The one-dimensional soft-Coulomb model of He

Two electrons on a continuous line repel by w(r) = 1/√(r² + 2.25), in atomic units. A nucleus of charge 2 attracts each with v(x) = −2/√(x² + 2.25). E is the lowest singlet, and E′ the lowest triplet.

Bounds, including those on v and orbital energies, are rounded outwards (lower ones down, upper ones up). Gaps come from the printed numbers.

Cutting the line at ±15 with Neumann conditions can only lower E, and v ≥ −0.133 outside. With one or two electrons out there, their repulsion dropped and the rest bounded as below, the energy is at least −1.039 − 0.133 = −1.172 or −2 × 0.133 = −0.266. So a lower bound for |x| < 15 holds on the whole line, up to −1.172.

At the nucleus, v(0) = −4/3. Inside the cuts, orbitals 1 to 7 have energies of at least −1.039, −0.605, −0.387, −0.265, −0.194, −0.153, −0.119. Dropping w gives E ≥ −2 × 1.039 = −2.078.

A preliminary trial state gives E ≤ −1.56. Bazley's inequality w ≥ P[P(w + c)⁻¹P]⁻¹P − c holds for any projection P and shift c > 0. If P keeps the orbital products with energy under the cutoff −1.56 + c, all others stay at or above −1.56, and a finite matrix gives the bound. For the orbitals (1,1) alone, ⟨w⟩ ≈ 0.529 would become 1/1.417 − 0.2 ≈ 0.506 at c = 0.2. The cutoff −1.36 keeps (1,1), (1,2) and (1,3), where 1/(w + 0.2) ≈ [[1.417, 0, −0.169], [0, 1.562, 0], [−0.169, 0, 2.108]]. From unrounded entries and orbital energies, H becomes [[−1.564, 0, 0.057], [0, −1.202, 0], [0.057, 0, −1.146]], which gives −1.572. The best trial state's main configurations in the first eight orbitals have these uncertified weights.
orbitals | energy | in that matrix's lowest state | in the best trial state (hard-wall orbitals)
(1,1) | −2 × 1.039 = −2.078 | 0.9822 | 0.9682
(1,3) | −1.039 − 0.387 = −1.426 | 0.0178 | 0.0198
(2,2) | −2 × 0.605 = −1.210 | left out | 0.0086
(1,5) | −1.039 − 0.194 = −1.233 | left out | 0.0012
(1,7) | −1.039 − 0.119 = −1.158 | left out | 0.0006
(2,4) | −0.605 − 0.265 = −0.870 | left out | 0.0005
all others | – | under 0.0005 | 0.0011

Rayleigh–Ritz with walls at ±15 gives upper bounds, and gaps are relative to w's effect, 0.512.
c | cutoff | Neumann states | lower | upper | gap | time
0.2 | −1.36 | 3 | −1.572 | −1.556 | 3.1% | 30 ms
0.5 | −1.06 | 9 | −1.5677 | −1.5645 | 0.63% | 30 ms
1 | −0.56 | 24 | −1.56674 | −1.56584 | 0.18% | 30 ms
2 | 0.44 | 102 | −1.56651 | −1.56636 | 0.029% | 40 ms
5 | 3.44 | 326 | −1.5664690 | −1.5664638 | 0.0010% | 0.15 s
So −1.5664690 ≤ E ≤ −1.5664638. Removing one electron leaves He⁺ in [−1.03809, −1.03808], costing 0.5283738 to 0.5283890.

The same method encloses the other state.
state | bound without w (inside the cuts) | main orbitals and weight | lower | upper | minus E
lowest triplet | −1.644 | (1,2), 95% | −1.3097723 | −1.3097681 | [0.2566915, 0.2567009]

Heavier nuclei give:
nuclear charge | E | E′ − E
3 | [−2.70748, −2.70747] | [0.42455, 0.42457]
4 | [−3.88459, −3.88457] | [0.56847, 0.56850]
6 | [−6.29513, −6.29512] | [0.81199, 0.81201]